Two strictly correlated electrons in a nanocrystal of 7 cubes

In continuous space, the density ρ is constant on unit cubes, listed with their lowest corners: A (1,0,0) 0.2, B (1,1,0) 0.3, C (2,1,0) 0.2, D (1,2,0) 0.8, E (0,0,1) 0.1, F (1,0,1) 0.2, G (1,1,1) 0.2. Pairs at distance d repel with w = 1/d. V is the least mean repulsion of any plan, a joint distribution of the 2 positions with density ρ.

Bounds on V are rounded outwards (lower ones down, upper ones up). Gaps come from the printed numbers.

With ∫rρ = (3.1, 3.3, 1.5) and ∫r²ρ = 13.80, the mean d² of a pair is at most 2(13.80 − 22.75/2) = 4.85, which would need a fixed centre of mass. As w is falling and convex in d², V ≥ 0.454.

A plan on cell centres becomes a continuous one, with the same distances, when all particles slide together across their cells. This one gives V ≤ 0.657:
probability | cells | d² | repulsion, rounded
0.2 | AD | 4 | 0.5000
0.1 | BD | 1 | 1.0000
0.1 | BE | 3 | 0.5774
0.1 | BF | 2 | 0.7071
0.2 | CD | 2 | 0.7071
0.1 | DF | 5 | 0.4472
0.2 | DG | 2 | 0.7071

For a lower bound, take any plan and round each coordinate up or down at random, independently and without bias, to a mesh of spacing h. That adds a variance of h²/6 on average, so if w″ ≤ κ the repulsion rises by at most κh²/6 for each pair and axis, or κh²/2 in all. Lowering 1/d to (3c² − d²)/(2c³) for d < c makes κ = 2/c³. Whatever the plan, each cell's weight goes equally to its corners, giving node occupations m. So for any potential u on the nodes, the rounded plan costs at least the mesh bound, Σmu + min(repulsion − Σu), minimized over all their configurations. For h = 1 and c = 2.2, with an optimal u rounded:
y = 0, z = 0, x = 1, 2: m = 0.025, 0.025; u = 0.075, 0.094
y = 1, z = 0, x = 1, 2, 3: m = 0.0625, 0.0875, 0.025; u = 0.208, 0.226, 0.094
y = 2, z = 0, x = 1, 2, 3: m = 0.1375, 0.1625, 0.025; u = 0.255, 0.273, 0.133
y = 3, z = 0, x = 1, 2: m = 0.1, 0.1; u = 0.13, 0.149
y = 0, z = 1, x = 0, 1, 2: m = 0.0125, 0.0625, 0.05; u = 0.02, 0.114, 0.133
y = 1, z = 1, x = 0, 1, 2, 3: m = 0.0125, 0.125, 0.1375, 0.025; u = 0.114, 0.247, 0.265, 0.133
y = 2, z = 1, x = 1, 2, 3: m = 0.1625, 0.1875, 0.025; u = 0.301, 0.32, 0.179
y = 3, z = 1, x = 1, 2: m = 0.1, 0.1; u = 0.169, 0.187
y = 0, z = 2, x = 0, 1, 2: m = 0.0125, 0.0375, 0.025; u = 0, 0.047, 0.066
y = 1, z = 2, x = 0, 1, 2: m = 0.0125, 0.0625, 0.05; u = 0.047, 0.122, 0.141
y = 2, z = 2, x = 1, 2: m = 0.025, 0.025; u = 0.161, 0.179
Rounded down, Σmu is 0.4122 and the minimum is 0.0122, with particles at (1, 2, 0) and (2, 1, 2).

Finer meshes, with upper bounds from sliding plans across cells of side h (the best of which stands for V in gap/V), give
h | nodes | c | mesh bound | κh²/2, rounded up | V ≥ | V ≤ | gap/V | time
1 | 30 | 2.2 | 0.424 | 0.094 | 0.330 | 0.657 | 64% | 0.02 s
1/2 | 129 | 2 | 0.473 | 0.032 | 0.441 | 0.528 | 17% | 0.2 s
1/3 | 340 | 1.9 | 0.486 | 0.017 | 0.469 | 0.515 | 9.0% | 0.2 s
1/4 | 705 | 1.8 | 0.4935 | 0.0108 | 0.4827 | 0.5087 | 5.1% | 0.7 s

Averages over the finest plan (uncertified):
one electron in | its partner's position | distance
A, around (1.5, 0.5, 0.5) | (1.6, 2.5, 0.7) | 2.1
B, around (1.5, 1.5, 0.5) | (1.5, 2.0, 1.0) | 1.9
C, around (2.5, 1.5, 0.5) | (1.1, 2.0, 0.8) | 1.8
D, around (1.5, 2.5, 0.5) | (1.6, 0.9, 0.9) | 2.0
E, around (0.5, 0.5, 1.5) | (1.9, 1.9, 0.6) | 2.3
F, around (1.5, 0.5, 1.5) | (1.5, 2.3, 0.4) | 2.2
G, around (1.5, 1.5, 1.5) | (1.6, 2.1, 0.1) | 1.8